Temple and Lehmann bounds for the Debye-screened Cornell potential for bottomonium in the s wave

In the continuum in three dimensions, H = −0.2∇² + V(r), in GeV and GeV⁻¹, for two quarks of mass 5, with V(r) = −0.5e^(−0.2r)/r + (1 − e^(−0.2r)). Bound the lowest level E with ℓ = 0, using N-term polynomials in r times r e^(−1.5r) or in r² times r e^(−0.7r²) as reduced radial functions. Errors are relative to the binding energy below V(∞) = 1.

Bounds are rounded outwards (lower ones down, upper ones up), and Temple's parameter ρ is rounded down. Errors and the gap come from the printed numbers; errors marked "under" are worst cases, rounded up.

Temple's bound, E ≥ ⟨H⟩ − σ²/(ρ − ⟨H⟩) with σ² = ⟨H²⟩ − ⟨H⟩², follows from (H − E)(H − ρ) ≥ 0. It needs a ρ above ⟨H⟩ and no higher than the rest of this sector's spectrum. Interval arithmetic shows V ≥ 0.6162 − 0.914/r. That Coulomb potential, a constant plus 0.2[−b/r] with b = 4.57, adds 0.2[−b²/(2n + 2)²] to that constant for n nodes. It therefore has its second level at 0.6162 + 0.2[−(4.57/4)²] ≈ 0.3551, so take ρ = 0.35. For reference, node counting gives −0.03576680 < E < −0.03576679. The tables give the N-term Ritz upper bound, that state's variance and Temple bound, and Lehmann's lower bound. Brackets give errors from the middle of the node count's interval.

For u = r e^(−1.5r), Hu/u = 0.6/r + 0.55 − 0.5e^(−0.2r)/r − e^(−0.2r). ⟨1/r⟩ = 3/2 = 1.5, ⟨e^(−0.2r)/r⟩ = 675/512 ≈ 1.3183594 and ⟨e^(−0.2r)⟩ = 3375/4096 ≈ 0.82397461, so ⟨H⟩ ≈ −0.0331543. The square is 0.36/r² + 0.66/r + 0.3025 − 0.6e^(−0.2r)/r² − 1.75e^(−0.2r)/r − 1.1e^(−0.2r) + 0.25e^(−0.4r)/r² + e^(−0.4r)/r + e^(−0.4r), so ⟨H²⟩ ≈ 1.62000 + 0.99000 + 0.30250 − 2.53125 − 2.30713 − 0.90637 + 0.99265 + 1.16782 + 0.68695 ≈ 0.01517 and σ² ≈ 0.01407. Temple subtracts 0.01407/0.3832 ≈ 0.03672.
With u normalized and ru added, the matrices of 1, H and H² are S ≈ [[1, 1], [1, 1.33333]], H ≈ [[−0.0331543, −0.0344635], [−0.0344635, 0.1815]] and G ≈ [[0.0151691, −0.0539509], [−0.0539509, 0.351101]]. From the unrounded entries, Ritz's equation is λ² − 0.618664λ − 0.0216157 ≈ 0. Lehmann's bound, the best Temple bound in the span, is the root below ρ of det(G − ρH − λ(H − ρS)), here λ² − 3.89190λ − 0.154209 ≈ 0.
N | Ritz | its σ² | its Temple bound | Lehmann
1 | −0.0331 (0.26%) | 0.0141 | −0.070 (3.3%) | −0.070 (3.3%)
2 | −0.0331 (0.26%) | 0.0133 | −0.068 (3.1%) | −0.0393 (0.34%)
3 | −0.03561 (0.015%) | 0.000510 | −0.0370 (0.12%) | −0.03600 (0.023%)
4 | −0.0357638 (0.00029%) | 0.0000600 | −0.03592 (0.015%) | −0.035801 (0.0033%)
6 | −0.03576654 (0.000025%) | 2.63×10⁻⁶ | −0.0357734 (0.00064%) | −0.03576771 (0.000088%)
8 | −0.035766796 (under 6×10⁻⁷%) | 5.63×10⁻⁸ | −0.03576695 (0.000015%) | −0.035766817 (under 3×10⁻⁶%)
At N = 8 (50 ms), the Ritz state's innermost 1% of probability carries 87% of σ², and its outermost 1% carries 1%.

For u = r e^(−0.7r²), Hu/u = 1.84 − 0.392r² − 0.5e^(−0.2r)/r − e^(−0.2r). ⟨r²⟩ = 15/14 ≈ 1.0714286, ⟨e^(−0.2r)/r⟩ ≈ 1.1528467 and ⟨e^(−0.2r)⟩ ≈ 0.82900137, so ⟨H⟩ ≈ 0.0145753. The square is 3.3856 − 1.44256r² + 0.153664r⁴ − 1.84e^(−0.2r)/r − 3.68e^(−0.2r) + 0.392r e^(−0.2r) + 0.784r²e^(−0.2r) + 0.25e^(−0.4r)/r² + e^(−0.4r)/r + e^(−0.4r), so ⟨H²⟩ ≈ 3.38560 − 1.54560 + 0.29400 − 2.12124 − 3.05073 + 0.29959 + 0.65356 + 0.58420 + 1.00129 + 0.69154 ≈ 0.19221 and σ² ≈ 0.19200. Temple subtracts 0.19200/0.33542 ≈ 0.5724.
Adding r²u gives S ≈ [[1, 1.07143], [1.07143, 1.91327]], H ≈ [[0.0145753, 0.00567815], [0.00567815, 0.571545]] and G ≈ [[0.192212, 0.0734158], [0.0734158, 0.626924]]. From the unrounded entries, Ritz's equation is λ² − 0.767358λ + 0.0108429 ≈ 0. Lehmann's is λ² − 1.05110λ − 0.722481 ≈ 0.
N | Ritz | its σ² | its Temple bound | Lehmann
1 | 0.015 (4.9%) | 0.192 | −0.56 (51%) | −0.56 (51%)
2 | 0.015 (4.9%) | 0.188 | −0.55 (50%) | −0.48 (43%)
3 | −0.016 (1.9%) | 0.167 | −0.48 (43%) | −0.33 (28%)
4 | −0.017 (1.8%) | 0.171 | −0.49 (44%) | −0.31 (26%)
6 | −0.025 (1.0%) | 0.162 | −0.46 (41%) | −0.26 (22%)
8 | −0.0286 (0.69%) | 0.155 | −0.44 (39%) | −0.24 (20%)
At N = 8 (1.4 s), the Ritz state's innermost 1% of probability carries 82% of σ², and its outermost 1% carries 1%.

With ρ = 0.35, the tables give at best −0.035766817 ≤ E ≤ −0.035766796, a gap of 2.0×10⁻⁶%.